A quantum Hall bilayer at total filling 2/5 of the n = 3 Landau level, with Yukawa repulsion

Spin-polarized electrons, half in each of two infinite planes, are confined to the n = 3 Landau level, at total filling ν = 2/5, with no tunnelling. Lengths are in magnetic lengths ℓ, and energies in e²/ℓ. The pair potential is v(r) = exp(−r)/r, with transform v̂(k) = 2π/√(k² + 1). The level's form factor is F = 1 − (3/2)x + (3/8)x² − (1/48)x³, with x = k². Between the layers it is v_o = v(√(r² + d²)), for separations d = 0.6, 1.5 and 4. We bound ε, the least interaction energy per particle less the uniform mean field, in this projected model.

Bounds are rounded outwards: lower ones and their terms down, and upper ones (the trial states' energies) up. Gaps and percentages come from the printed numbers.

A particle has on average aₘ ≥ 0 partners of relative angular momentum m in its own layer, and bₘ ≥ 0 in the other. The guiding centres Rⱼ have three nonnegative structure factors s = ⟨|Σⱼσⱼ exp(ik·Rⱼ)|²⟩/N, averaged over angles. In s₊, σ = 1 and the mean density's peak is removed; in s₋, σ = ±1 by layer; and in sₓ, σ flips the layer. With [f] = ∫s f exp(−x/2) dx, x = k² and Laguerre's Lₘ(x),

aₘ = 2/5 − 2(−1)ᵐ + ([Lₘ]₊ + [Lₘ]₋)/2, bₘ = 2/5 + ([Lₘ]₊ − [Lₘ]₋)/2, [Lₘ]ₓ = (−1)ᵐ(2 − bₘ).

The last relation holds because swapping a pair's labels is, by the statistics, swapping its positions. Likewise aₘ = 0 for even m. With U_± = F²(v̂ ± v̂_o)/(8π), ε = ε₀ + ([U₊]₊ + [U₋]₋)/2, where ε₀ = −½∫(U₊ + U₋) exp(−x/2) dx = −0.18360, rounded down. Since s ≥ 0, any W ≤ U has [W] ≤ [U], and any Y ≥ 0 has [Y] ≥ 0. A certificate is a W whose moment the constraints bound from below. Interval arithmetic proves each inequality for all x > 0.

d = 0.6.
W₊ = 0.029L₀ − 0.00005L₁ + 0.0156L₂ + 0.0019L₃ + 0.0141L₄ + 0.00585L₅ + 0.02275L₆ + 0.0039L₇ = 0.09305 − 0.2863x + 0.58755x²/2 − 0.7083x³/6 + 0.5211x⁴/24 − 0.22425x⁵/120 + 0.05005x⁶/720 − 0.0039x⁷/5040 ≤ U₊
W₋ = 0.025L₀ + 0.00005L₁ + 0.0123L₂ + 0.002L₃ + 0.0128L₄ + 0.00495L₅ + 0.01975L₆ + 0.0033L₇ = 0.08015 − 0.2482x + 0.51015x²/2 − 0.6132x³/6 + 0.4493x⁴/24 − 0.19275x⁵/120 + 0.04285x⁶/720 − 0.0033x⁷/5040 ≤ U₋
Y = 0.0002L₀ − 0.0001L₁ + 0.0002L₂ − 0.0001L₃ + 0.0001L₄ − 0.0001L₇ = 0.0002 + 0.0003x − 0.0016x²/2 + 0.0032x³/6 − 0.0034x⁴/24 + 0.0021x⁵/120 − 0.0007x⁶/720 + 0.0001x⁷/5040 ≥ 0

x | 0.5 | 0.8 | 0.9 | 1.9 | 3.7 | 4.6 | 6 | 9.6
U₊ | 0.03515 | 0.00023 | 0.00098 | 0.08156 | 0.03262 | 0.00001 | 0.1138 | 0.6525
W₊ | 0.00989 | −0.00012 | 0.00046 | 0.03979 | 0.02035 | −0.00055 | 0.08697 | 0.6152
U₋ | 0.01236 | 0.00009 | 0.00039 | 0.03838 | 0.01866 | 4×10⁻⁶ | 0.07517 | 0.4904
W₋ | 0.00816 | −0.00033 | 0.00024 | 0.03534 | 0.01828 | −0.00272 | 0.06384 | 0.4854
Y | 0.00021 | 0.00015 | 0.00013 | 0.00008 | 0.00065 | 0.00083 | 0.00107 | 0.01295

So [W₊]₊ + [W₋]₋ − [Y]ₓ = 0.2572 − 0.1861ν + 0.0042b₀ + 0.0035b₂ + 0.0039a₃ + 0.0014b₄ + 0.0108a₅ + 0.0009b₅ + 0.003b₆ + 0.0072a₇ + 0.0007b₇, and ε ≥ −0.18360 + 0.09138 = −0.09222.

d = 1.5.
W₊ = 0.029L₀ + 0.014L₂ + 0.003L₃ + 0.0145L₄ + 0.007L₅ + 0.0225L₆ + 0.0045L₇ = 0.0945 − 0.2965x + 0.612x²/2 − 0.7385x³/6 + 0.5445x⁴/24 − 0.2365x⁵/120 + 0.054x⁶/720 − 0.0045x⁷/5040 ≤ U₊
W₋ = 0.03L₀ + 0.014L₂ + 0.003L₃ + 0.0145L₄ + 0.007L₅ + 0.0225L₆ + 0.0045L₇ = 0.0955 − 0.2965x + 0.612x²/2 − 0.7385x³/6 + 0.5445x⁴/24 − 0.2365x⁵/120 + 0.054x⁶/720 − 0.0045x⁷/5040 ≤ U₋
Y = 0.001L₀ ≥ 0

x | 0.5 | 0.9 | 1.8 | 4 | 4.2 | 6.7 | 9.8 | 10.1
U₊ | 0.02754 | 0.00077 | 0.05942 | 0.01286 | 0.00591 | 0.2108 | 0.5614 | 0.5262
W₊ | 0.00872 | −0.00046 | 0.03784 | 0.00960 | 0.00309 | 0.1778 | 0.5336 | 0.4939
U₋ | 0.01997 | 0.00060 | 0.05049 | 0.01199 | 0.00554 | 0.2043 | 0.5533 | 0.5191
W₋ | 0.00972 | 0.00054 | 0.03884 | 0.01060 | 0.00409 | 0.1788 | 0.5346 | 0.4949
Y | 0.00100 | 0.00100 | 0.00100 | 0.00100 | 0.00100 | 0.00100 | 0.00100 | 0.00100

So [W₊]₊ + [W₋]₋ − [Y]ₓ = 0.262 − 0.189ν + 0.006a₃ + 0.014a₅ + 0.009a₇, and ε ≥ −0.18360 + 0.09320 = −0.09040.

d = 4.
W₊ = 0.0305L₀ + 0.014L₂ + 0.003L₃ + 0.015L₄ + 0.0075L₅ + 0.0225L₆ + 0.0045L₇ = 0.097 − 0.301x + 0.62x²/2 − 0.7455x³/6 + 0.5475x⁴/24 − 0.237x⁵/120 + 0.054x⁶/720 − 0.0045x⁷/5040 ≤ U₊
W₋ = W₊ ≤ U₋

x | 0.5 | 0.9 | 1.8 | 4.1 | 6.7 | 9.9 | 15
U₊ | 0.02393 | 0.00069 | 0.05503 | 0.00881 | 0.2076 | 0.5476 | 3.457
W₊ | 0.00983 | 0.00046 | 0.03963 | 0.00754 | 0.1744 | 0.5450 | 2.849
U₋ | 0.02358 | 0.00068 | 0.05489 | 0.00881 | 0.2076 | 0.5476 | 3.457

So [W₊]₊ + [W₋]₋ = 0.268 − 0.194ν + 0.006a₃ + 0.015a₅ + 0.009a₇, and ε ≥ −0.18360 + 0.09520 = −0.08840.

Upper bounds come from Hartree–Fock states. In a coherent one every electron is in the layers' even superposition, and in a staggered one each layer has its own shifted copy of the pattern.

State | d = 0.6 | d = 1.5 | d = 4
coherent uniform occupation | −0.0467 | −0.0394 | −0.0368
coherent stripes | −0.0683 (period 7.1) | −0.0556 (period 7.2) | −0.0502 (period 7.2)
coherent triangular Wigner crystal | −0.0553 | −0.0461 | −0.0415
coherent triangular crystal of 2-particle bubbles | −0.0575 | −0.0477 | −0.0431
coherent triangular crystal of 3-particle bubbles | −0.0670 | −0.0547 | −0.0493
coherent triangular crystal of 4-particle bubbles | −0.0685 | −0.0558 | −0.0504
coherent triangular crystal of 5-particle bubbles | −0.0651 | −0.0532 | −0.0483
staggered stripes | −0.0619 (period 6.5) | −0.0621 (period 6.8) | −0.0622 (period 6.8)
staggered triangular Wigner crystal | −0.0576 | −0.0549 | −0.0541
staggered square Wigner crystal | −0.0575 | −0.0565 | −0.0561
staggered square crystal of 2-particle bubbles | −0.0669 | −0.0668 | −0.0666

Optimized lower bounds follow, first from the pair constraints up to a given m, and last with one group of them left out.

Constraints | d = 0.6 | d = 1.5 | d = 4 | Time
s ≥ 0 alone | −0.1836 | −0.1836 | −0.1836 | –
m ≤ 1 | −0.1836 | −0.1836 | −0.1836 | 0.07 s
m ≤ 3 | −0.1836 | −0.1836 | −0.1836 | 0.09 s
m ≤ 5 | −0.1836 | −0.1836 | −0.1836 | 0.1 s
m ≤ 7 | −0.0906 | −0.0864 | −0.0862 | 0.2 s
m ≤ 11 | −0.0873 | −0.0794 | −0.0786 | 0.4 s
m ≤ 15 | −0.0869 | −0.0792 | −0.0784 | 0.5 s
m ≤ 19 | −0.0868 | −0.0792 | −0.0783 | 0.7 s
m ≤ 19 without the statistics' zeros | −0.0870 | −0.0792 | −0.0785 | –
m ≤ 18 without aₘ ≥ 0 | −0.1027 | −0.1018 | −0.1018 | –
m ≤ 19 without bₘ ≥ 0 | −0.0921 | −0.0797 | −0.0783 | –
m ≤ 19 without sₓ ≥ 0 | −0.0868 | −0.0792 | −0.0783 | –

With gaps relative to the best trial energy:
At d = 0.6, −0.0868 ≤ ε ≤ −0.0685 (27%).
At d = 1.5, −0.0792 ≤ ε ≤ −0.0668 (19%).
At d = 4, −0.0783 ≤ ε ≤ −0.0666 (18%).

The first amplitudes at the relaxations' optima are uncertified, and 0 means under 0.0005.

m | 0 | 1 | 2 | 3 | 4 | 5 | 6 | 7
pseudopotential Vₘ in a layer | 0.125 | 0.0392 | 0.0644 | 0.0363 | 0.0586 | 0.0391 | 0.0677 | 0.0266
d = 0.6, Vₘ across | 0.0601 | 0.0301 | 0.0306 | 0.0258 | 0.0268 | 0.0246 | 0.0234 | 0.0167
d = 0.6, aₘ | 0 | 0.62 | 0 | 0 | 0 | 0 | 0 | 0
d = 0.6, bₘ | 0 | 1.14 | 0 | 1.33 | 0 | 0 | 0 | 0
d = 1.5, Vₘ across | 0.0211 | 0.0140 | 0.0122 | 0.0109 | 0.0101 | 0.00906 | 0.00782 | 0.00635
d = 1.5, aₘ | 0 | 0.50 | 0 | 0 | 0 | 0 | 0 | 0
d = 1.5, bₘ | 0 | 0.50 | 0 | 2.44 | 0 | 0 | 0 | 0
d = 4, Vₘ across | 0.00135 | 0.00112 | 0.000964 | 0.000843 | 0.000739 | 0.000645 | 0.000559 | 0.000480
d = 4, aₘ | 0 | 0.56 | 0 | 0 | 0 | 0 | 0 | 0
d = 4, bₘ | 0 | 0 | 0 | 2.22 | 1.32 | 0 | 0 | 0